Classical Heisenberg spins on the honeycomb bilayer, with J₁, J₁′ and J₃

The infinite honeycomb bilayer consists of the integer points (x, y, z) with z = 0 or 1 and x − y not divisible by 3, with metric R² = x² + xy + y² + z². Each site has a classical unit vector S in three dimensions, and H = Σ J Sᵢ·Sⱼ, counting each pair once, with couplings labelled by symmetry class.

class | R² | example | pairs per site
1 | 1 | (1,0,0) to (0,1,0), Δz = 0 | 3/2
1′ | 1 | (1,0,0) to (1,0,1), Δz = ±1 | 1/2
3 | 3 | (2,0,0) to (0,1,0) | 3

Bound the ground-state energy per site, E₀, for (J₁, J₁′, J₃) = (6, −5, 1), (4, 1, 1), (−20, −18, 7) and (4, 2, 3).

Decimal bounds are rounded outwards (lower ones down, upper ones up). Gaps come from the printed bounds.

The Luttinger–Tisza method relaxes |S| = 1 on every site to ⟨|S|²⟩ = 1 on average. The energy is then a quadratic form in Fourier modes, so E₀ ≥ min λ(k), where λ is the lowest eigenvalue of Λ = ½ Σ J e^(ik·r), summed over the separations r from one sublattice to another. Here k·r = ux + vy, and the sublattices are those of (0,1,0), (0,1,1), (1,0,0) and (1,0,1). The nonzero upper entries are
Λ₁₁ = Λ₂₂ = Λ₃₃ = Λ₄₄ = J₃(cos(2u−v) + cos(u+v) + cos(u−2v))
Λ₁₂ = Λ₃₄ = (1/2)J₁′
Λ₁₃ = Λ₂₄ = (1/2)J₁(e^(i(u−v)) + e^(iv) + e^(−iu))

Symmetric points of the zone, with some exact eigenvalues, are:
k₁ = (0°, 0°): (6J₃ − 3J₁ − J₁′)/2, (J₁′ + 6J₃ − 3J₁)/2, (3J₁ − J₁′ + 6J₃)/2, (3J₁ + J₁′ + 6J₃)/2
k₂ = (120°, 0°): (−J₁′ − 3J₃)/2 (×2), (J₁′ − 3J₃)/2 (×2)
k₃ = (120°, 60°): (−J₁ − J₁′ − 2J₃)/2, (J₁ − J₁′ − 2J₃)/2, (J₁′ − J₁ − 2J₃)/2, (J₁ + J₁′ − 2J₃)/2

For (6, −5, 1), in terms of each class's mean C = ⟨Sᵢ·Sⱼ⟩, the energy per site is E = 9C₁ − (5/2)C₁′ + 3C₃ ≥ −29/2. A squared sum of the spins a, b, c, … of a cluster is never negative, and averaging it over the cluster's symmetry images constrains these means. Brackets give the classes of its pairs. Elaborate squares can do better than simple ones, but are listed only where they match the best bound from λ.
On the centred triangle a (1,−1,0), b (1,0,0), c (2,0,0), d (0,1,0) [ab, bc, bd in class 1; ac, ad, cd in 3], ⟨|a + 3b + c + d|²⟩ = 12 + 18C₁ + 6C₃, so L₁ = 2 + 3C₁ + C₃ ≥ 0. So E + 17/2 = 3L₁ + (5/2)(1 − C₁′) ≥ 0.
In floating point, λ = −17/2, −4, −13/2 at the symmetric points. The least found is −17/2, at k₁.
Collinear spins at azimuth k·r + φ on the site at r (one φ for each sublattice), with k = (0°, 0°), φ = (0°, 0°, 180°, 180°), all at polar angle 90° (as whenever none is given), have C = (−1, 1, 1) and E = −17/2. So E₀ = −17/2. Relative to the size of the upper bound, the gaps were 71% (bonds) and 0 (squares). The lower bound used only ⟨|S|²⟩ = 1, so it holds for every mode. The uniform mode has eigenvalue 19/2, so at magnetization M, E ≥ −17/2 + 18M², and a field h ≥ 36, which adds −hM, saturates the spins.

For (4, 1, 1), E = 6C₁ + (1/2)C₁′ + 3C₃ ≥ −19/2.
On the sites of L₁, L₂ = ⟨|a + 2b + c + d|²⟩ = 7 + 12C₁ + 6C₃ ≥ 0. So E + 4 = (1/2)L₂ + (1/2)(1 + C₁′) ≥ 0.
Here λ = −7/2, −2, −7/2 at the symmetric points. The least found is −4, at k = (60°, 0°).
Coplanar spins with k = (0°, −60°), φ = (0°, 180°, 180°, 0°) have C = (−2/3, −1, 1/6) and E = −4. So E₀ = −4. The gaps were 138% (bonds) and 0 (squares).

For (−20, −18, 7), E = −30C₁ − 9C₁′ + 21C₃ ≥ −60.
On the sites of L₁, L₃ = ⟨|a − 2b + c + d|²⟩ = 7 − 12C₁ + 6C₃ ≥ 0.
On the sites of L₁, ⟨|a − b + c + d|²⟩ = 4 − 6C₁ + 6C₃, so L₄ = 2 − 3C₁ + 3C₃ ≥ 0. So E + 55/2 = (3/2)L₃ + 4L₄ + 9(1 − C₁′) ≥ 0.
Here λ = −18, −39/2, −26 at the symmetric points. The least found is −26.6429, at k = (59.3°, −30.3°). A grid of N steps along each reciprocal period misses at most B(2π/N)²/8, where B sums bounds on Λ's second derivatives in those phases. With B = 124/3, the grids N = 8, 64, 8192 (refined only where needed, in interval arithmetic) have the least λ = −26.6358, −26.6428, −26.64286, and so prove E₀ ≥ −29.9, −26.693, −26.6429, in 7 s.
Coplanar spins with k = (0°, −77.6°), φ = (0°, 0°, 0°, 0°) have C = (0.476490, 1, −0.159436) and E ≤ −26.6428. So −26.6429 ≤ E₀ ≤ −26.6428. The gaps were 125% (bonds), 3.2% (squares) and 0.00038% (Luttinger–Tisza, all from the grid and rounding).

For (4, 2, 3), E = 6C₁ + C₁′ + 9C₃ ≥ −16.
On the 6-site cluster a (1,0,0), b (2,0,0), c (0,1,0), d (1,0,1), e (2,0,1), f (0,1,1) [ab, ac, de, df in 1; ad, be, cf in 1′; ae, af, bd, cd in a further class 2, with R² = 2; bc, ef in 3; bf, ce in a further class 4, with R² = 4], ⟨|a + b + c + d + e + f|²⟩ = 6 + 8C₁ + 6C₁′ + 4C₃ + 8C₂ + 4C₄, so 3 + 4C₁ + 3C₁′ + 2C₃ + 4C₂ + 2C₄ ≥ 0. On a (1,−1,0), b (2,0,0), c (0,1,0), d (1,−1,1), e (2,0,1), f (0,1,1) [ad, be, cf in 1′; ab, ac, bc, de, df, ef in 3; ae, af, bd, bf, cd, ce in 4], ⟨|a + b + c + d + e + f|²⟩ = 6 + 6C₁′ + 12C₃ + 12C₄, so 1 + C₁′ + 2C₃ + 2C₄ ≥ 0. On a (1,−1,0), b (1,0,0), c (2,0,0), d (0,1,0), e (1,−1,1), f (2,0,1), g (0,1,1) [ab, bc, bd in 1; ae, cf, dg in 1′; be, bf, bg in 2; ac, ad, cd, ef, eg, fg in 3; af, ag, ce, cg, de, df in 4], ⟨|2a + 2b + 2c + 2d − e − f − g|²⟩ = 19 + 24C₁ − 12C₁′ + 30C₃ − 12C₂ − 24C₄ ≥ 0. Adding these three with weights 3, 9 and 1 cancels C₂ and C₄ and leaves L₅ = 37 + 36C₁ + 6C₁′ + 54C₃ ≥ 0. So E + 37/6 = (1/6)L₅ ≥ 0.
Here λ = 2, −11/2, −6 at the symmetric points. The least found is −37/6, at k = (96.4°, −7°).
Coplanar spins with k = (99.6°, 0°), φ = (0°, 180°, 180°, 0°) have C = (−0.22215, −1, −0.42597) and E ≤ −6.1666. So −37/6 ≤ E₀ ≤ −6.1666. The gaps were 159% (bonds) and 0.0011% (squares, at the level of rounding).